Quantum bond vibrations in a C₁₂H₁₀⁺ skeleton with one five-membered ring and one six-membered ring

In a Su–Schrieffer–Heeger model without Coulomb terms, 11 π electrons in all, each of spin ½, move on 12 carbon atoms, bonded along 1–2–3–4–5–6–7–8–9–10–11–6, 4–12–7. The one-electron matrix h has −t on each of the 13 bonds, and each t is the coordinate of its own untruncated oscillator, with the potential (t − 1)²/κ and the quantum ω. In units of an unstrained bond's hopping, κ = 0.6 and ω = 0.1. Enclose the ground energy E, counted from the free oscillators' zero-point energy.

Bounds are rounded outwards (lower ones down, upper ones up), and both terms of a bond's energy are rounded so as to lower it. The tables' gaps come from the printed numbers.

At t = 1, det(x + h) = (x⁴ + 2x³ − 2x² − 3x + 1)(x⁸ − 2x⁷ − 7x⁶ + 13x⁵ + 14x⁴ − 23x³ − 9x² + 11x + 1). The occupied Hückel levels are −2.378, −1.786, −1.355, −1.194, −0.822, −0.295, the last singly, which before rounding give −15.364. A Lewis structure that doubles 1–2, 3–4, 5–6, 7–12, 8–9, at t = 1.6, gives E ≤ −5·2.6 = −13.

At any geometry the electrons' energy is at least −tr|X| − μ, with X = h − μ, and tr|X| ≤ tr(A + XA⁻¹X)/2 for every matrix A > 0. That is quadratic in the t's, so H lies above a set of softened harmonic oscillators. For μ = 0 and a diagonal A, each atom adds −A/2. A bond gains −ct², with c the mean of 1/A on its two atoms, and its ground energy is −c/(1 − κc) + (ω/2)(√(1 − κc) − 1).
A = 2.1, as in McClelland's bound, gives E ≥ −12·1.05 − 13(0.6667 + 0.0078) = −21.3685. Better, take A = 1.5 on the one atom with one bond, 2 on the eight atoms with two bonds and 2.4 on the three atoms with three bonds:
one bond of type 1–2: c = 7/12, 1 − κc = 13/20, energy −0.8975 − 0.0097
four bonds of type 2–2: c = 1/2, 1 − κc = 7/10, energy −0.7143 − 0.0082
seven bonds of type 2–3: c = 11/24, 1 − κc = 29/40, energy −0.6322 − 0.0075
one bond of type 3–3: c = 5/12, 1 − κc = 3/4, energy −0.5556 − 0.0067
So E ≥ −(1·1.5 + 8·2 + 3·2.4)/2 − 1·0.9072 − 4·0.7225 − 7·0.6397 − 1·0.5623 = −21.1874.

From above, relaxing the bonds to t = 1 + κp, with p the bond order, moves the levels to −3.17, −2.44, −1.88, −1.64, −1.13, −0.41, at an elastic cost of 2.793. From the unrounded levels, that determinant gives E ≤ −18.147, and mixing in states with one phonon and one electron–hole pair gives E ≤ −18.192 (20 ms). The tables give upper minus lower bound relative to the upper bound's gain over Hückel, here 2.828. The choice A = |X|, with μ at the Fermi level, makes the inequality exact at one geometry, but here μ lies on the half-filled level, so |X| is singular. The first two rows are worked above, and the last bound is a separate certificate with a full matrix A.
A | E ≥ | gap
a number | −21.3685 | 112%
by number of bonds | −21.1874 | 106%
optimized (10 ms) | −18.510 | 11%

The optimized A leaves frequencies of 0.29, 0.37, 0.48, 0.57, 0.62, 0.68, 0.68, 0.76, 0.81, 0.81, 0.82, 0.83, 0.86 times ω. Against the determinant it loses 0.363, 39% of that in the potential's minimum and 61% in zero-point energy, while the phonon admixture gains 0.045. Uncertified:
bonds | relaxed t | mean t in the lower bound
1–2 | 1.51 | 1.50
2–3 | 1.31 | 1.31
3–4, 9–10 | 1.38 | 1.37
4–5, 4–12 | 1.30 | 1.30
5–6, 7–12 | 1.34 | 1.33
6–7 | 1.27 | 1.27
6–11, 7–8 | 1.34 | 1.34
8–9, 10–11 | 1.40 | 1.40

one change | range of relaxed t | E ≥, optimized A | E ≤ | gap
ω = 0.03 | as above | −18.345 | −18.161 | 6.6%
ω = 0.3 | as above | −18.905 | −18.268 | 22%
ω = 0.5 | as above | −19.249 | −18.331 | 31%
ω = 1 | as above | −20.013 | −18.452 | 51%
κ = 0.1 | 1.05 to 1.08 | −15.930 | −15.836 | 20%
κ = 0.2 | 1.09 to 1.16 | −16.454 | −16.308 | 15%
κ = 0.3 | 1.14 to 1.25 | −16.971 | −16.779 | 14%
κ = 1.2 | 1.52 to 2.06 | −21.604 | −21.024 | 10%
κ = 1.5 | 1.60 to 2.36 | −23.178 | −22.449 | 10%